A particle in a wavy disc with the harmonics 2 and 4

A hard wall follows (ρ cos t, ρ sin t), with ρ = 1 + 0.1 cos 2t + 0.05 cos 4t. Bound the lowest eigenvalue λ of the continuum −∇² inside.

Bounds, including those on the sums u and v, are rounded outwards (lower ones down, upper ones up). Percentages come from the printed bounds.

The area is 1.00625π, so Faber–Krahn gives λ ≥ 5.747. In polar coordinates, these two sums solve −∇²ψ = k²ψ exactly, for k = 2.42 and 2.45:

u = J₀(2.42r) + 0.26 J₂(2.42r) cos 2θ + 0.88 J₄(2.42r) cos 4θ − 4.2 J₆(2.42r) cos 6θ
v = J₀(2.45r) + 0.26 J₂(2.45r) cos 2θ + 0.84 J₄(2.45r) cos 4θ − 3.9 J₆(2.45r) cos 6θ

Along the part of the wall that symmetry doesn't repeat, with each term rounded to three decimals and left out if that gives zero:

t | r | u on the wall | v on the wall
0° | 1.150 | −0.178 + 0.124 + 0.092 − 0.032 = 0.006 | −0.192 + 0.124 + 0.091 − 0.032 = −0.009
7.5° | 1.140 | −0.168 + 0.119 + 0.078 − 0.022 = 0.007 | −0.182 + 0.120 + 0.077 − 0.021 = −0.006
15° | 1.112 | −0.138 + 0.106 + 0.041 = 0.009 | −0.153 + 0.106 + 0.041 = −0.006
22.5° | 1.071 | −0.093 + 0.084 + 0.015 = 0.006 | −0.108 + 0.085 + 0.015 = −0.008
30° | 1.025 | −0.039 + 0.058 − 0.032 + 0.017 = 0.004 | −0.054 + 0.058 − 0.031 + 0.017 = −0.010
37.5° | 0.983 | 0.014 + 0.029 − 0.047 + 0.009 = 0.005 | −0.001 + 0.029 − 0.047 + 0.009 = −0.010
45° | 0.950 | 0.056 − 0.049 = 0.007 | 0.041 − 0.049 = −0.008
52.5° | 0.931 | 0.081 − 0.027 − 0.039 − 0.007 = 0.008 | 0.066 − 0.028 − 0.039 − 0.007 = −0.008
60° | 0.925 | 0.089 − 0.052 − 0.022 − 0.010 = 0.005 | 0.074 − 0.053 − 0.022 − 0.010 = −0.011
67.5° | 0.929 | 0.083 − 0.074 − 0.007 = 0.002 | 0.068 − 0.075 − 0.007 = −0.014
75° | 0.938 | 0.071 − 0.092 + 0.023 = 0.002 | 0.056 − 0.093 + 0.023 = −0.014
82.5° | 0.947 | 0.060 − 0.104 + 0.042 + 0.008 = 0.006 | 0.045 − 0.105 + 0.042 + 0.008 = −0.010
90° | 0.950 | 0.056 − 0.108 + 0.049 + 0.011 = 0.008 | 0.041 − 0.109 + 0.049 + 0.011 = −0.008

A fine grid with a bound on the second derivative proves u ≥ 0.0017 and v ≤ −0.0054 on the whole wall. As v(0) = 1, a nodal domain of v lies inside, so λ ≤ 2.45² = 6.0025. If u were negative somewhere inside, that nodal domain would have the level 2.42², and so by Faber–Krahn an area of at least 0.9874π. For r ≤ 0.15, |Jₘ(x)| ≤ (x/2)ᵐ/m! gives u ≥ J₀(0.363) − 0.005 > 0. The remaining area 0.98375π is too small. So u is positive, and by Barta λ ≥ 2.42² = 5.8564. Linear programs for the coefficients, which must leave a margin for the gaps in the grid, give:

highest order | lower | upper | gap/upper | time
0 | 4.37 | 6.76 | 35% | 0.2 s
2 | 5.37 | 6.41 | 16% | 0.3 s
4 | 5.77 | 6.06 | 4.8% | 0.3 s
8 | 5.887 | 5.936 | 0.83% | 0.5 s
14 | 5.9088 | 5.9135 | 0.079% | 0.7 s
22 | 5.91084 | 5.91148 | 0.011% | 1.0 s

The best lower bound, 5.91084, beats Faber–Krahn by 2.9%.